Adsorbed layer on the square lattice, with a hard core, V₅, V₆ and V₇

The infinite square lattice consists of the integer points (x, y), with metric R² = x² + y². Each site has an occupation n = 0 or 1, and H = Σ V nᵢnⱼ, counting each pair once, with couplings labelled by symmetry class. No two particles may form a pair of class 1, 2, 3 or 4. The particles model adatoms on the hollow sites of an fcc(100) face, ignoring any lower symmetry of the substrate.

class | R² | example | pairs per site
1 | 1 | (0,0) to (1,0) | 2
2 | 2 | (0,0) to (1,1) | 2
3 | 4 | (0,0) to (2,0) | 2
4 | 5 | (0,0) to (2,1) | 4
5 | 8 | (0,0) to (2,2) | 2
6 | 9 | (0,0) to (3,0) | 2
7 | 10 | (0,0) to (3,1) | 4

Bound the least energy per site E₀ at each coverage θ from 0 to close packing, for (V₅, V₆, V₇) = (8, 5, 2), (5, −1, −2), (6, −3, 1), (4, 4, 1), (8, 4, 3), (8, 2, 3), (8, 3, 5), (3, 2, 2) and (4, 3, 3).

With spatial averages θ = ⟨n⟩ and P = ⟨nᵢnⱼ⟩, the energy per site is E = 2V₅P₅ + 2V₆P₆ + 4V₇P₇. An inequality that holds in every state of a small cluster can be averaged over all the cluster's symmetry images. That makes it a linear constraint on these moments in any configuration, periodic or not. Below, a, b, c, … are the values on a cluster's sites, in order, and brackets give the classes of their pairs. Coexisting domains of two structures attain the chord between their points (θ, E). Kanamori's method proves a chord to be E₀ by writing E minus the chord as a sum of nonnegative terms.

For (8, 5, 2), E = 16P₅ + 10P₆ + 8P₇. A search of periodic cells suggests these structures, with moments (θ, P₅, P₆, P₇):
I: the empty lattice; (0, 0, 0, 0); E = 0
II: particles only where 3x + 2y ≡ 0 mod 12 (12-site cell); (1/12, 0, 0, 0); E = 0
III: particles only where 3x − y ≡ 0 mod 10 (10-site √10×√10 cell); (1/10, 0, 0, 1/20); E = 2/5
IV: particles only where 3x − y ≡ 0 mod 9 (9-site cell); (1/9, 0, 1/18, 1/36); E = 7/9
V: particles only where 3x − y ≡ 0 mod 8 (8-site cell); (1/8, 1/16, 0, 1/16); E = 3/2

Chord I–II is exact, as E = 16P₅ + 10P₆ + 8P₇ ≥ 0.
On the 12-site cluster a (0,−1), b (1,−1), c (−1,0), d (0,0), e (1,0), f (2,0), g (−1,1), k (0,1), l (1,1), m (2,1), o (0,2), p (1,2) [54 pairs excluded; am, bg, cp, fo in class 5; ao, bp, cf, gm in 6; ap, bo, cm, fg in 7], the integer N = a+b+c+d+e+f+g+k+l+m+o+p has ⟨N⟩ = 12θ and ⟨N²⟩ = 12θ + 8P₅ + 8P₆ + 8P₇, so (N−1)(N−2) ≥ 0 gives L₁ = 1 − 12θ + 4P₅ + 4P₆ + 4P₇ ≥ 0.
Chord II–III is exact, as E − (24θ − 2) = 2L₁ + 8P₅ + 2P₆ ≥ 0.
On the 4-site cluster a (0,−1), b (0,0), c (3,0), d (0,1) [ab, ad, bd excluded; bc in 6; ac, cd in 7], N = a+b−c+d has ⟨N⟩ = 2θ and ⟨N²⟩ = 4θ − 2P₆ − 4P₇, so N(N−1) ≥ 0 gives L₂ = θ − P₆ − 2P₇ ≥ 0.
Chord III–IV is exact, as E − (34θ − 3) = 3L₁ + 2L₂ + 4P₅ ≥ 0.
On a (0,0), b (1,0), c (2,0), d (0,1), e (1,1), f (2,1), g (0,2), k (1,2), l (2,2) [ab, ac, ad, ae, af, ag, ak, bc, bd, be, bf, bg, bk, bl, cd, ce, cf, ck, cl, de, df, dg, dk, dl, ef, eg, ek, el, fg, fk, fl, gk, gl, kl excluded; al, cg in 5], N = a+b+c+d+e+f+g+k+l has ⟨N⟩ = 9θ and ⟨N²⟩ = 9θ + 4P₅, so (N−1)(N−2) ≥ 0 gives L₃ = 1 − 9θ + 2P₅ ≥ 0.
Chord IV–V is exact, as E − (52θ − 5) = 3L₁ + 2L₂ + 2L₃ ≥ 0.
On a (0,0), b (3,0), c (0,1), d (1,2) [ac, ad, cd excluded; bd in 5; ab in 6; bc in 7], N = a−b+c+d has ⟨N⟩ = 2θ and ⟨N²⟩ = 4θ − 2P₅ − 2P₆ − 2P₇, so N(N−1) ≥ 0 gives L₄ = θ − P₅ − P₆ − P₇ ≥ 0.
Also 1/8 − θ = (1/8)L₁ + (1/2)L₄, so V is close-packed.

So at chemical potential μ the ground state has θ = 1/12 for 0 < μ < 24, θ = 1/10 for 24 < μ < 34 and θ = 1/9 for 34 < μ < 52. A linear program at fixed θ also bounds E₀, starting from the range that the one-site moment leaves each term alone (Fréchet's inequalities). The table gives its bound at the θ of II, III, IV and V as larger clusters are admitted, and the worst gap there, relative to |E| = 3/2 of V.

θ | 1/12 | 1/10 | 1/9 | 1/8 | gap
each term alone (Fréchet) | 0 | 0 | 0 | 0 | 100%
plus L on ≤ 4 sites | 0 | 0 | 0 | 0 | 100%
plus L on ≤ 9 sites | 0 | 0 | 0 | 1 | 52%
plus L on ≤ 12 sites | 0 | 2/5 | 7/9 | 3/2 | 0

For (5, −1, −2), E = 10P₅ − 2P₆ − 8P₇. The candidates are:
I: θ = 0, E = 0
III: θ = 1/10, E = −2/5
IV: θ = 1/9, E = −1/3
V: θ = 1/8, E = 1/8

Chord I–III is exact, as E + 4θ = 4L₂ + 10P₅ + 2P₆ ≥ 0.
Chord III–IV is exact, as E − (6θ − 1) = L₁ + 6L₂ + 6P₅ ≥ 0.
Chord IV–V is exact, as E − (33θ − 4) = L₁ + 6L₂ + 3L₃ ≥ 0.
So θ = 1/10 for −4 < μ < 6 and θ = 1/9 for 6 < μ < 33. At θ = 1/10 the linear program's bound, with Fréchet's inequalities always kept, drops from −2/5 to −4/5 without L₂. No other single L matters there.

For (6, −3, 1), E = 12P₅ − 6P₆ + 4P₇. The candidates are:
I: θ = 0, E = 0
VI: particles only at (0,0), with periods (3,0), (0,3) (9-site 3×3 cell); (1/9, 0, 1/9, 0); E = −2/3
V: θ = 1/8, E = 1

Chord I–VI is exact, as E + 6θ = 6L₂ + 12P₅ + 16P₇ ≥ 0.
On a (0,0), b (1,0), c (2,0), d (−1,1), e (0,1), f (1,1), g (2,1), k (0,2), l (1,2), m (2,2) [ab, ac, ad, ae, af, ag, ak, al, bc, bd, be, bf, bg, bk, bl, bm, ce, cf, cg, cl, cm, de, df, dk, dl, ef, eg, ek, el, em, fg, fk, fl, fm, gk, gl, gm, kl, km, lm excluded; am, ck in 5; dg in 6; cd, dm in 7], N = a+b+c+d+e+f+g+k+l+m has ⟨N⟩ = 10θ and ⟨N²⟩ = 10θ + 4P₅ + 2P₆ + 4P₇, so (N−1)(N−2) ≥ 0 gives L₅ = 1 − 10θ + 2P₅ + P₆ + 2P₇ ≥ 0.
Chord VI–V is exact, as E − (120θ − 14) = 4L₃ + 16L₄ + 10L₅ ≥ 0.
So θ = 1/9 for −6 < μ < 120. At θ = 1/8 the linear program's bound drops from 1 to 0 without L₄ and 3/8 without L₅. No other single L matters there.

For (4, 4, 1), E = 8P₅ + 8P₆ + 4P₇. The candidates are:
I: θ = 0, E = 0
II: θ = 1/12, E = 0
III: θ = 1/10, E = 1/5
V: θ = 1/8, E = 3/4

Chord I–II is exact, as E = 8P₅ + 8P₆ + 4P₇ ≥ 0.
Chord II–III is exact, as E − (12θ − 1) = L₁ + 4P₅ + 4P₆ ≥ 0.
Chord III–V is exact, as E − (22θ − 2) = 2L₁ + 2L₂ + 2P₆ ≥ 0.
So θ = 1/12 for 0 < μ < 12 and θ = 1/10 for 12 < μ < 22.

For (8, 4, 3), E = 16P₅ + 8P₆ + 12P₇. The candidates are:
I: θ = 0, E = 0
II: θ = 1/12, E = 0
IV: θ = 1/9, E = 7/9
V: θ = 1/8, E = 7/4

Chord I–II is exact, as E = 16P₅ + 8P₆ + 12P₇ ≥ 0.
On a (0,−1), b (1,−1), c (2,−1), d (−1,0), e (0,0), f (1,0), g (2,0), k (−1,1), l (0,1), m (1,1), o (2,1), p (0,2), r (1,2), s (2,2), add these lines, whose means follow the arrows:
  −(a + b + d + e + f + g + k + l + m + o + p + r) → −12θ
  ao + bk + dr + gp → 4P₅
  ap + br + dg + ko − cs → 3P₆
  ar + bp + cd + do + gk + ks → 6P₇
Over 42 allowed states the least sum is −1, so L₆ = 1 − 12θ + 4P₅ + 3P₆ + 6P₇ ≥ 0.
Chord II–IV is exact, as E − (28θ − 7/3) = L₁ + (4/3)L₆ + (20/3)P₅ ≥ 0.
Chord IV–V is exact, as E − (70θ − 7) = L₁ + 2L₃ + 4L₅ ≥ 0.
So θ = 1/12 for 0 < μ < 28 and θ = 1/9 for 28 < μ < 70. At θ = 1/8 the linear program's bound drops from 7/4 to 19/12 without L₅. No other single L matters there.

For (8, 2, 3), E = 16P₅ + 4P₆ + 12P₇. The candidates are:
I: θ = 0, E = 0
II: θ = 1/12, E = 0
VI: θ = 1/9, E = 4/9
V: θ = 1/8, E = 7/4

Chord I–II is exact, as E = 16P₅ + 4P₆ + 12P₇ ≥ 0.
Chord II–VI is exact, as E − (16θ − 4/3) = (4/3)L₆ + (32/3)P₅ + 4P₇ ≥ 0.
Chord VI–V is exact, as E − (94θ − 10) = 2L₃ + 4L₄ + 8L₅ ≥ 0.
So θ = 1/12 for 0 < μ < 16 and θ = 1/9 for 16 < μ < 94. At θ = 1/8 the linear program's bound drops from 7/4 to 3/2 without L₄ and 17/12 without L₅. No other single L matters there.

For (8, 3, 5), E = 16P₅ + 6P₆ + 20P₇. The candidates are:
I: θ = 0, E = 0
II: θ = 1/12, E = 0
VI: θ = 1/9, E = 2/3
VII: particles only at (0,0), with periods (2,2), (2,−2) (8-site 2√2×2√2 cell); (1/8, 1/8, 0, 0); E = 2

Chord I–II is exact, as E = 16P₅ + 6P₆ + 20P₇ ≥ 0.
Chord II–VI is exact, as E − (24θ − 2) = 2L₆ + 8P₅ + 8P₇ ≥ 0.
Chord VI–VII is exact, as E − (96θ − 10) = 4L₄ + 10L₅ + 4P₇ ≥ 0.
So θ = 1/12 for 0 < μ < 24 and θ = 1/9 for 24 < μ < 96. At θ = 1/8 the linear program's bound drops from 2 to 7/4 without L₄ and 5/3 without L₅. No other single L matters there.

For (3, 2, 2), E = 6P₅ + 4P₆ + 8P₇. The candidates are:
I: θ = 0, E = 0
II: θ = 1/12, E = 0
IV: θ = 1/9, E = 4/9
VII: θ = 1/8, E = 3/4

Chord I–II is exact, as E = 6P₅ + 4P₆ + 8P₇ ≥ 0.
Chord II–IV is exact, as E − (16θ − 4/3) = (4/3)L₆ + (2/3)P₅ ≥ 0.
Chord IV–VII is exact, as E − (22θ − 2) = L₅ + L₆ ≥ 0.
So θ = 1/12 for 0 < μ < 16 and θ = 1/9 for 16 < μ < 22. At θ = 1/8 the linear program's bound drops from 3/4 to 17/24 without L₅. No other single L matters there.

For (4, 3, 3), E = 8P₅ + 6P₆ + 12P₇. The candidates are:
I: θ = 0, E = 0
II: θ = 1/12, E = 0
VII: θ = 1/8, E = 1

Chord I–II is exact, as E = 8P₅ + 6P₆ + 12P₇ ≥ 0.
Chord II–VII is exact, as E − (24θ − 2) = 2L₆ ≥ 0.
So θ = 1/12 for 0 < μ < 24.

The searches whose results were kept took 0.2 s, with candidate clusters and inequalities already listed.